Stability against breakup of d d p̄ μ⁻

Four point charges move in continuous three-dimensional space, with H = Σ pᵢ²/2mᵢ + Σᵢ<ⱼ qᵢqⱼ/rᵢⱼ and ħ = 1. Particles 1 to 4 are d, d, p̄, μ⁻, with charges +1, +1, −1, −1 and masses 17.75, 17.75, 8.88, 1 in muon masses, so that energies are in muonic hartree. Only Coulomb forces act, and nothing decays. E is the bottom of the spectrum, at zero total momentum, with identical particles symmetric in space. Labels such as 13 name groups of particles. Is there a bound state, and by how much?

All bounds are rounded outwards (lower ones down, upper ones up), with T and the required −V rounded up. Percentages come from the printed numbers and, except the first trial function's, are rounded down.

By the HVZ theorem the continuum starts at the lowest breakup into two fragments. A trial energy proves binding only against lower bounds on those. A fragment with no attraction counts as 0, and a pair with attraction −g/r and ν = 1/mᵢ + 1/mⱼ has −g²/(2ν). Triples are bounded below by a verified local energy (Barta) or by their pairs. Upper bounds come from Gaussians or from their own breakups. Rounded outwards:
13 (d p̄), 23: g = 1, ν = 1/17.75 + 1/8.88, energy [−2.9595, −2.9594]
14 (d μ⁻), 24: g = 1, ν = 1/17.75 + 1, energy [−0.4734, −0.4733]
123 (d d p̄): [−3.1468, −3.1312], at least 5.8% below its pair 13
124 (d d μ⁻): [−0.5324, −0.5311], at least 12% below its pair 14
134 (d p̄ μ⁻), 234: [−2.9653, −2.9594], not shown to be below its pair 13

The breakups, up to symmetry, are:
fragments | their charges | energy
13 + 24 | 0, 0 | [−3.4329, −3.4327]
123 + 4 | +1, −1 | [−3.1468, −3.1312]
134 + 2 | −1, +1 | [−2.9653, −2.9594]
124 + 3 | +1, −1 | [−0.5324, −0.5311]
12 + 34 | +2, −2 | 0
The lowest is 13 + 24.

A first trial function is exp(−Σ aᵢⱼrᵢⱼ²), with a₁₃ = a₂₃ = 4.2, a₁₄ = a₂₄ = 0.13 and the rest zero. Its kinetic energy is (3/2)Σaν ≈ (3/2)(2 × 4.2 × 0.1690 + 2 × 0.13 × 1.056) ≈ 2.54. Each ⟨1/r⟩ is √(8/(πΩ)), where Ω is the pair's resistance in a network of conductances aᵢⱼ: Ω₁₂ = 0.4619, Ω₁₃ = Ω₂₃ = 0.2345, Ω₁₄ = Ω₂₄ = 3.962, Ω₃₄ = 3.965. The potential energy is 2.348 − 2 × 3.295 − 2 × 0.8017 + 0.8014 ≈ −5.04. The total, about −2.50, is 27% short of −3.4329.

Sums of such Gaussians, symmetrized and with every aᵢⱼ locally optimized as a random search adds terms, under a growing cap on their widths, give in ball arithmetic the upper bounds U. Margins are relative, and rounded down.
Gaussians | U | margin below −3.4329 | seconds
1 | −3.01 | −12.4% | 0.03
3 | −3.42 | −0.376% | 0.1
8 | −3.56 | 3.70% | 0.5
20 | −3.6023 | 4.93% | 1.4
60 | −3.6094 | 5.14% | 3.6
200 | −3.6099 | 5.15% | 15

U first passes −3.4329 with eight Gaussians. The system is bound, by at least 0.177. A separate splitting of H into triples gives E ≥ −3.975, so the binding energy is at most 0.543.

In the last trial state (⟨1/r⟩ is rounded so as to raise the energy, and ⟨r⟩ is uncertified):
pairs | qᵢqⱼ | ⟨1/r⟩ | ⟨r⟩ | ⟨r⟩ of the pair alone
12 | +1 | 1.9863 | 0.643 | –
13, 23 | −1 | 4.1243 | 0.430 | 0.253
14, 24 | −1 | 0.90365 | 1.62 | 1.58
34 | +1 | 0.84988 | 1.65 | –
Its potential energy is thus V ≤ −7.2197, and its kinetic energy is found to be T ≤ 10.022/m₁ + 10.022/m₂ + 17.978/m₃ + 0.45627/m₄. For other masses the same state, best dilated, gives E ≤ −V²/(4T). That proves binding if it's below each breakup whose fragments don't have opposite charges, since a 1/r tail binds any that do. For example:
change | T | E ≤ | those breakups ≥ | verdict
m₁ × 0.8 | 3.7513 | −3.473 | −3.427 (14 + 23) | bound
m₁ × 1.25 | 3.4972 | −3.726 | −3.645 (13 + 24) | bound
m₃ × 0.8 | 4.1162 | −3.165 | −3.011 (13 + 24) | bound
m₃ × 1.25 | 3.2052 | −4.065 | −3.888 (13 + 24) | bound
m₄ × 0.8 | 3.7242 | −3.499 | −3.343 (13 + 24) | bound
m₄ × 1.25 | 3.5189 | −3.703 | −3.544 (13 + 24) | bound
m₁ and m₂ × 0.8 | 3.8924 | −3.347 | −3.199 (13 + 24) | bound
m₁ and m₂ × 1.25 | 3.3843 | −3.850 | −3.650 (13 + 24) | bound
At the original masses it's enough that −V ≥ 7.0408 > √(4 × 3.6101 × 3.4329). The repulsions add up to at most 2.837 and can only raise thresholds, so they could all be 6.3% stronger.

Suppose that only one level of the trial state's symmetry lay below ρ = −3.4329, which isn't proved. With the state's variance of 0.257 and ρ − U ≥ 0.177, Temple's inequality would give E ≥ −3.609959 − 0.257/0.177 ≥ −5.07, no better than −3.975. A further calculation, which weights the residual by the inverse kinetic energy (Lehmann and Goerisch), would give −3.610627. Without the hypothesis, this shows only that some level lies between that value and ρ.